Is Seidl's plan optimal for three electrons with a softened Coulomb repulsion?

On a continuous line, the unit cells from x = 0 to 13 have constant densities ρ = A 0.5, B 0.4, C 0.3, D 0.3, E 0.3, F 0.2, G 0.2, H 0.2, J 0.2, K 0.1, L 0.1, M 0.1, P 0.1. Pairs at distance d repel with w = 1/√(d² + 12.25). V is the least mean repulsion of any plan, a joint distribution of the 3 positions with density ρ.

Bounds on V are rounded outwards (lower ones down, upper ones up), and percentages come from the printed numbers. Numbers after “at least” are rounded down, and those after “within” up, as is the constant κ.

With ∫xρ = 14 and ∫x²ρ = 102.00, the mean d² of a pair is at most (102.00 − 196/3) ≈ 36.7, which would need a fixed centre of mass. As w is falling and convex in d², V ≥ 0.428.

The running totals of ρ are 0.5, 0.9, 1.2, 1.5, 1.8, 2, 2.2, 2.4, 2.6, 2.7, 2.8, 2.9, 3. Seidl's plan puts particles where they reach t, t + 1 and t + 2, for t uniform in (0, 1), moving linearly through
t | positions | repulsion, at the unrounded positions
0 | 0, 2.33, 6 | 0.579
0.2 | 0.4, 3, 7 | 0.551
0.4 | 0.8, 3.67, 8 | 0.525
0.5 | 1, 4, 8.5 | 0.513
0.6 | 1.25, 4.33, 9 | 0.503
0.7 | 1.5, 4.67, 10 | 0.477
0.8 | 1.75, 5, 11 | 0.454
0.9 | 2, 5.5, 12 | 0.432
1 | 2.33, 6, 13 | 0.414
Integrating over t gives V ≤ 0.5055843. The plan would be optimal if w were convex in d, but w is concave below d ≈ 2.47. The tangent at d = 4.46 stays under w down to 0, and using it on that stretch makes w convex and gives V ≥ 0.5001702. The two differ because neighbours come within 2.34.

A plan on cell centres becomes a continuous one, with the same distances, when all particles slide together across their cells. This one gives V ≤ 0.5077:
probability | cells | d | repulsion, rounded
0.1 | ACG | 2, 6, 4 | 0.2481 + 0.1440 + 0.1881 = 0.5802
0.1 | ADG | 3, 6, 3 | 0.2169 + 0.1440 + 0.2169 = 0.5778
0.2 | ADH | 3, 7, 4 | 0.2169 + 0.1278 + 0.1881 = 0.5328
0.1 | AEJ | 4, 8, 4 | 0.1881 + 0.1145 + 0.1881 = 0.4907
0.1 | BEK | 3, 8, 5 | 0.2169 + 0.1145 + 0.1638 = 0.4952
0.1 | BEL | 3, 9, 6 | 0.2169 + 0.1036 + 0.1440 = 0.4645
0.1 | BFM | 4, 10, 6 | 0.1881 + 0.0944 + 0.1440 = 0.4265
0.1 | BFP | 4, 11, 7 | 0.1881 + 0.0866 + 0.1278 = 0.4025
0.1 | CCJ | 0, 6, 6 | 0.2857 + 0.1440 + 0.1440 = 0.5737

For a lower bound, take any plan and round each coordinate up or down at random, independently and without bias, to a mesh of spacing h. That adds a variance of h²/6 on average, so if w″ ≤ κ the repulsion rises by at most κh²/6 for each pair, or κh²/2 in all. Here w″ peaks at d² = 18.375, and κ = 0.00473 suffices. Whatever the plan, each cell's weight goes equally to its ends, giving node occupations m. So for any potential u on the nodes, the rounded plan costs at least the mesh bound, Σmu + min(repulsion − Σu), minimized over all their configurations. For h = 1, with an optimal u rounded:
x = 0, 1, 2, 3, 4, 5, 6, 7, 8, 9, 10, 11, 12, 13: m = 0.25, 0.45, 0.35, 0.3, 0.3, 0.25, 0.2, 0.2, 0.2, 0.15, 0.1, 0.1, 0.1, 0.05; u = 0.1688, 0.2161, 0.2558, 0.2624, 0.2555, 0.251, 0.2384, 0.1934, 0.153, 0.1154, 0.0801, 0.0493, 0.0239, 0
Rounded down, Σmu is 0.59669 and the minimum is −0.09181, with particles at 1, 3 and 8.

Finer meshes, with upper bounds from sliding plans across cells of side h (the best of which stands for V in gap/V), give
h | nodes | mesh bound | κh²/2, rounded up | V ≥ | V ≤ | gap/V | time
1 | 14 | 0.5048 | 0.0024 | 0.5024 | 0.5077 | 1.0% | 0.02 s
1/2 | 27 | 0.50541 | 0.00060 | 0.50481 | 0.50587 | 0.21% | 0.02 s
1/4 | 53 | 0.505431 | 0.000148 | 0.505283 | 0.505530 | 0.049% | 0.05 s
1/8 | 105 | 0.505422 | 0.000037 | 0.505385 | 0.505456 | 0.014% | 0.2 s
1/16 | 209 | 0.5054245 | 0.0000093 | 0.5054152 | 0.5054335 | 0.0036% | 0.9 s
1/32 | 417 | 0.5054260 | 0.0000024 | 0.5054236 | 0.5054279 | 0.00085% | 9 s

In the finest mesh plan, particles can coincide, and the centre of mass has variance 1.4, against 1.5 in Seidl's. A particle's mean distance to its nearest neighbour, by its cell, is (uncertified)
cell | A | B | C | D | E | F | G | H | J | K | L | M | P
Seidl's plan | 2.67 | 3.19 | 2.84 | 2.80 | 3.12 | 3.48 | 3.83 | 4.17 | 4.50 | 5.00 | 5.67 | 6.25 | 6.75
mesh plan | 2.80 | 3.34 | 2.15 | 2.88 | 3.23 | 3.59 | 3.70 | 4.30 | 4.50 | 5.00 | 5.67 | 6.25 | 6.75

The best of these bounds are 0.5054236 ≤ V ≤ 0.5054279, so Seidl's plan is too high by at least 0.030%. Changing the range in w = 1/√(d² + s), and taking the better of the mesh h = 1/16 and the bounds from Seidl's plan:
s | V ≥ | V ≤ | Seidl's plan | which is
1 | 0.6610 | 0.6611 | 0.6611 | optimal, as the tangent at d = 1.28 leaves w unchanged at all its distances
4 | 0.602404 | 0.602437 | 0.602437 | within 0.0055%, but not proved optimal
30.25 | 0.40018 | 0.40019 | 0.40199 | too high by at least 0.44%
110.25 | 0.25232 | 0.25234 | 0.25427 | too high by at least 0.76%